Be³⁺ in a 120° wedge of a ball: Temple and Lehmann bounds

In atomic units, H = −½∇² − 4/r acts in the 3D continuum region r < 0.5, 0 < φ < 2π/3, with ψ = 0 at r = 0.5 and ψ = 0 on the flat part of the boundary. The wave function is regular at r = 0. Enclose E, the second level with the angular factor (sin θ)^(3/2) sin(3φ/2). Levels are counted within that sector.

Bounds, including intermediate ones, are rounded outwards (lower ones down, upper ones up). Gaps and percentages come from the printed numbers.

If E < ρ ≤ E₃, the third level, then (H − E)(H − ρ) ≥ 0. That gives Temple's E ≥ ⟨H⟩ − variance/(ρ − ⟨H⟩) whenever ⟨H⟩ < ρ. Removing the wall at r = 0.5 lowers every level, to the Coulomb level n = 3/2 + 3 = 9/2, so E₃ ≥ −4²/(2·4.5²) ≥ −0.3951. A share 0.069 of the kinetic energy holds −4/r above its level n = 5/2, −1.28/0.069. The other 0.931 sees the empty cavity, whose third level exceeds 270, so E₃ ≥ 0.931·270 − 1.28/0.069 ≥ 232.8. The tangent 4/r ≤ (15/32)/r² + 128/15 turns the empty cavity's Bessel order 2 into 7/4. That function's third positive zero exceeds 11.263, so E₃ ≥ 11.263²/0.5 − 128/15 ≥ 245.1. Rounding down, take ρ = 245.

The angular factor is an eigenfunction of the angular Laplacian with eigenvalue −15/4. Put r = ½x and write the radial function as r^(3/2) f(x). On 0 < x < 1,
  Hf = [−2x f″ − 10f′ − 8f]/x.
The measure is x⁵ dx, and f needs f(1) = 0. The first three basis functions are
  f₁ = 1 − x,  Hf₁ = 2/x + 8
  f₂ = x − x²,  Hf₂ = −10/x + 16 + 8x
  f₃ = x² − x³,  Hf₃ = −24 + 34x + 8x²
i, j | ⟨fᵢ, fⱼ⟩ | ⟨fᵢ, Hfⱼ⟩ | ⟨Hfᵢ, Hfⱼ⟩
1, 1 | 1/168 | 9/35 | 271/15
1, 2 | 1/252 | 4/21 | 649/35
2, 2 | 1/360 | 10/63 | 151/7
1, 3 | 1/360 | 37/252 | 1982/105
2, 3 | 1/495 | 167/1260 | 1468/63
3, 3 | 1/660 | 58/495 | 16507/630

The 2×2 secular equation 5ε² − 936ε + 28800 = 0 has roots 38.819 and 148.39 (rounded up), so E ≤ 148.39. Lehmann's vector, which maximizes the Temple bound, is near
  f = 3f₁ − 2f₂ = 3 − 5x + 2x²,
  Hf = 26/x − 8 − 16x,
with ⟨H⟩ = 1672/43 ≈ 38.88372 and variance 33.545. Subtracting 33.545/206.12 ≈ 0.16275 gives E ≥ 38.720.
The 3×3 secular equation ε³ − 492.000ε² + 58746.3ε − 1.59662e6 ≈ 0 has roots 38.782, 125.71 and 327.52 (rounded up), so E ≤ 125.71. Lehmann's vector is near
  f = 19f₁ − 48f₂ + 27f₃ = 19 − 67x + 75x² − 27x³,
  Hf = 518/x − 1264 + 534x + 216x²,
with ⟨H⟩ = 11188/89 ≈ 125.71 and variance 486.3. Subtracting 486.3/119.3 ≈ 4.08 gives E ≥ 121.63.

More polynomials close the gap, which is given relative to Δ = E₃ − E ≈ 126:
functions | Ritz upper | Temple with Ritz's vector | Lehmann lower | gap/Δ | seconds
2 | 149 | −22 | 38 | 0.88 | 0.002
3 | 125.8 | 121.5 | 121.6 | 0.033 | 0.003
4 | 124.7 | 118.5 | 122.7 | 0.016 | 0.004
5 | 124.199 | 124.135 | 124.159 | 3.2e-4 | 0.005
7 | 124.19068 | 124.19044 | 124.19051 | 1.3e-6 | 0.006
9 | 124.19066121 | 124.19066091 | 124.19066099 | 1.7e-9 | 0.01

The lower bound that each floor gives, with three functions (the last is min Hψ/ψ for a polynomial with two nodes):
floor | ρ | Lehmann
free atom | −0.3951 | no bound
shared kinetic energy | 232.8 | 121.16
inverse-square tangent | 245.1 | 121.63
local energy | 250 | 121.79
At ρ = 245, raising the lower bound from 121.6 to 124.19066099 closes 62% of the 3-function gap.

Local-energy bounds on the same level as the outer wall moves:
outer wall's r | lower | upper
0.35 | 264.24 | 264.25
0.45 | 155.50 | 155.51
0.5 | 124.19 | 124.20
0.65 | 70.33 | 70.34